Local energies of the spin-(3/2, ½) Ising chain with a field along x

Each cell n ∈ ℤ has spins aₙ and bₙ of lengths 3/2 and ½ (ħ = 1), and

H = Σₙ [−aᶻₙbᶻₙ − bᶻₙaᶻₙ₊₁ − 0.75 (aˣₙ + bˣₙ)].

Bound the ground-state energy per cell, e, by Barta's inequality with Jastrow functions.

Bounds are rounded outwards (lower ones down, upper ones and ⟨H⟩ up), but a fraction's decimal after ≈ is rounded to the nearest. Gaps come from the printed bounds.

No off-diagonal element in the z basis is positive. The ground state is then nonnegative, so for any ψ > 0, e is an average of the local energy Hψ/ψ per cell over configurations, and at least its minimum. For spins of length s and z component m, put ψ = φ Π √binomial(2s, s + m). A step from m to m ± 1 then contributes s ∓ m in place of a square root. A pattern lists the sites in the order a₁, b₁, a₂, … and repeats. Single and double arrows are m = ±½ and ±3/2.

For φ = 1 the local energy is −3 on ⇑↑, 0 on ⇑↓, −2 on ↑↑, −1 on ↑↓ and −2.5 on ⇑↑↑↑, and a search of all patterns finds nothing lower than −3.

For φ = Πₙ u^((aᶻₙ)²), lowering aᶻₙ multiplies φ by u^(−2aᶻₙ + 1); lowering bᶻₙ, by 1 (with the values before the move).

pattern | local energy | at u = 7/5
⇑↑ | −1.875 − 1.125u⁻² | −2.4490
⇑↓ | 1.125 − 1.125u⁻² | 0.5510
↑↑ | −1.625 − 0.375u² | −2.3600
↑↓ | −0.625 − 0.375u² | −1.3600
⇑↑↑↑ | −1.75 − 0.5625u⁻² − 0.1875u² | −2.4045

Each piece of the local energy depends on at most two consecutive spins, so a configuration is a path through overlapping words, and the lowest is a cycle. The table shows a few, including the lowest from a search of them all, the pattern ⇑↑, so e ≥ −120/49 ≈ −2.4490.

For φ = Πₙ u^((aᶻₙ)²) v^(2 (aᶻₙbᶻₙ + bᶻₙaᶻₙ₊₁)), lowering aᶻₙ multiplies φ by u^(−2aᶻₙ + 1) v^(−2bᶻₙ₋₁ − 2bᶻₙ); lowering bᶻₙ, by v^(−2aᶻₙ − 2aᶻₙ₊₁).

pattern | local energy | at u = 7/6, v = 25/19
⇑↑ | −1.5 − 1.125u⁻²v⁻² − 0.375v⁻⁶ | −2.0497
⇑↓ | 1.5 − 1.125u⁻²v² − 0.375v⁶ | −1.8770
↑↑ | −0.5 − 1.125v⁻² − 0.375u²v² | −2.0335
↑↓ | 0.5 − 1.125v² − 0.375u²v⁻² | −1.7425
⇑↑↑↑ | −1 − 0.5625u⁻²v⁻² − 0.375(v⁻⁴ + v⁻²) − 0.1875u²v² | −2.0223

With words of three spins, the search finds no cycle below the pattern ⇑↑, so e ≥ −2.0497.

A matrix-product state of bond dimension 16 gives e ≤ −1.9385. Each row below optimizes one factor for every product of z components of its type and of even degree. Distances count places in the order above. The factors printed above were simplified, so a row of the same type can do better. A gap is the distance to −1.9385 as a fraction of |e| ≈ 1.9385.

products | factors | e ≥ | gap | some lowest patterns | ⟨H⟩ in ψ | time
one site | 1 | −2.412 | 24% | ⇑↑, ↑↑ | −1.316 | 0.01 s
pairs, distance ≤ 1 | 3 | −2.037 | 5.1% | ⇑↑, ⇑↓, ↑↑ | −1.813 | 0.01 s
pairs, distance ≤ 2 | 5 | −2.009 | 3.6% | ⇑↑, ⇑↓, ⇑↑↑↑ | −1.839 | 0.02 s
pairs, distance ≤ 3 | 7 | −2.007 | 3.5% | ⇑↑, ⇑↑⇑↓, ⇑↑↑↑ | −1.839 | 0.04 s
pairs, distance ≤ 4 | 9 | −1.998 | 3.1% | ⇑↓, ⇑↑⇑↓, ⇑↑↑↑ | not computed | 0.3 s
degree ≤ 4, distance ≤ 2 | 13 | −1.960 | 1.1% | ⇑↑, ↑↑, ⇓↓ | −1.876 | 0.2 s
degree ≤ 4, distance ≤ 3 | 25 | −1.956 | 0.90% | ⇑↑, ↑↑, ↓↓ | −1.893 | 0.7 s

So local energies and that state give −1.956 ≤ e ≤ −1.9385. The lower bound comes from the optimized factors of the row “degree ≤ 4, distance ≤ 3”, by a separate certificate that is not printed. For comparison, locally translation-invariant density matrices on five spins give e ≥ −1.9428 (0.2 s), a gap of 0.0043, which is 4.1 times narrower than the 0.0175 of local energies. Altogether, with those density matrices, −1.9428 ≤ e ≤ −1.9385.